Temple and Schur bounds for Ni₂Cr₂ as a square

Sites 1, 4 are Ni²⁺ (s = 1); sites 2, 3 are Cr³⁺ (s = 3/2). H = Σ J Sᵢ·Sⱼ over 4 bonds (model values, cm⁻¹):
J = 15 on 1–4
J = 8 on 1–2, 2–3, 3–4
Bound E(S), the lowest energy of total spin S, and find the ground state's spin.

Bounds are rounded outwards (lower ones down, upper ones up), and the squared elements w and the terms of Schur's sum are rounded up. Errors and differences come from the printed numbers.

With S(…) summing spins, H is H₀ = 8 S(1,3)·S(2,4) plus V = 7 S₁·S₄. If S(1,3) and S(2,4) have spins a and b, H₀ has Kambe's levels ε = −4 a(a+1) − 4 b(b+1) + 4 S(S+1). Also 7 S₁·S₄ ≥ −7×1×(1 + 1) = −14.

By Weyl, a sector's nth level is at least its nth ε − 14; ρ is this bound for n = 2. Its first Kambe state has ⟨H⟩ = η ≥ E, where each bond of V adds J × projection factors × the dot product of the groups it joins. V's squared elements w to other states follow from 6j symbols, and only nonzero ones are listed. Temple gives E ≥ η − Σw/(ρ − η) if η < ρ. The Schur complement gives E ≥ L if L < ρ and Σ w/(ε − 14 − L) ≤ η − L.

S = 0, 3 multiplets: (a, b) = (5/2, 5/2) at ε = −70, (3/2, 3/2) at −30, (1/2, 1/2) at −6.
  η = −70 + 7×(2/5)×(2/5)×(−35/4) = −79.8, and ρ = −44.
  To (3/2, 3/2) at −30: w = 7²×27/50 = 26.46
  Temple: E ≥ −79.8 − 26.46/35.8 ≥ −80.540.
  Schur: L = −80.525 works, as 26.46/36.525 ≤ 0.7245 ≤ 0.725.

S = 1, 7 multiplets: (a, b) = (5/2, 5/2) at ε = −62, (3/2, 5/2) at −42, (5/2, 3/2) at −42, (3/2, 3/2) at −22, …
  η = −62 + 7×(2/5)×(2/5)×(−31/4) = −70.68, and ρ = −56.
  To (3/2, 5/2) at −42: w = 7²×84/625 = 6.5856
  To (5/2, 3/2) at −42: w = 7²×84/625 = 6.5856
  To (3/2, 3/2) at −22: w = 7²×567/1250 < 22.227
  Temple: E ≥ −70.68 − 35.3982/14.68 ≥ −73.092.
  Schur: L = −72.113 works, as 6.5856/16.113 + 6.5856/16.113 + 22.227/36.113 ≤ 0.40872 + 0.40872 + 0.61549 = 1.43293 ≤ 1.433.

Diagonalization certifies −80.3566 ≤ E(0) ≤ −80.3565. Errors from that upper end, relative to η − E ≈ −79.8 + 80.3565 = 0.5565, with Schur and Ritz keeping the lowest Kambe states exactly:
  Weyl: ≥ −84 (655%)
  Temple: ≥ −80.540 (33%)
  1 state: ≥ −80.525 (30%), ≤ −79.8 (100%)
  2 states: ≥ −80.3587 (0.40%), ≤ −80.345 (2.1%)
Second-order perturbation theory, −79.8 − 26.46/40 ≈ −80.462, is too low by 19% of η − E.

For other spins Weyl gives E(2) ≥ −60 from (5/2, 5/2), E(3) ≥ −36 from (5/2, 5/2), E(4) ≥ −4 from (5/2, 5/2), and no less for the rest. So S = 0 is lowest, by between −72.113 + 80.3565 = 8.2435 and −70.68 + 80.3566 = 9.6766 cm⁻¹.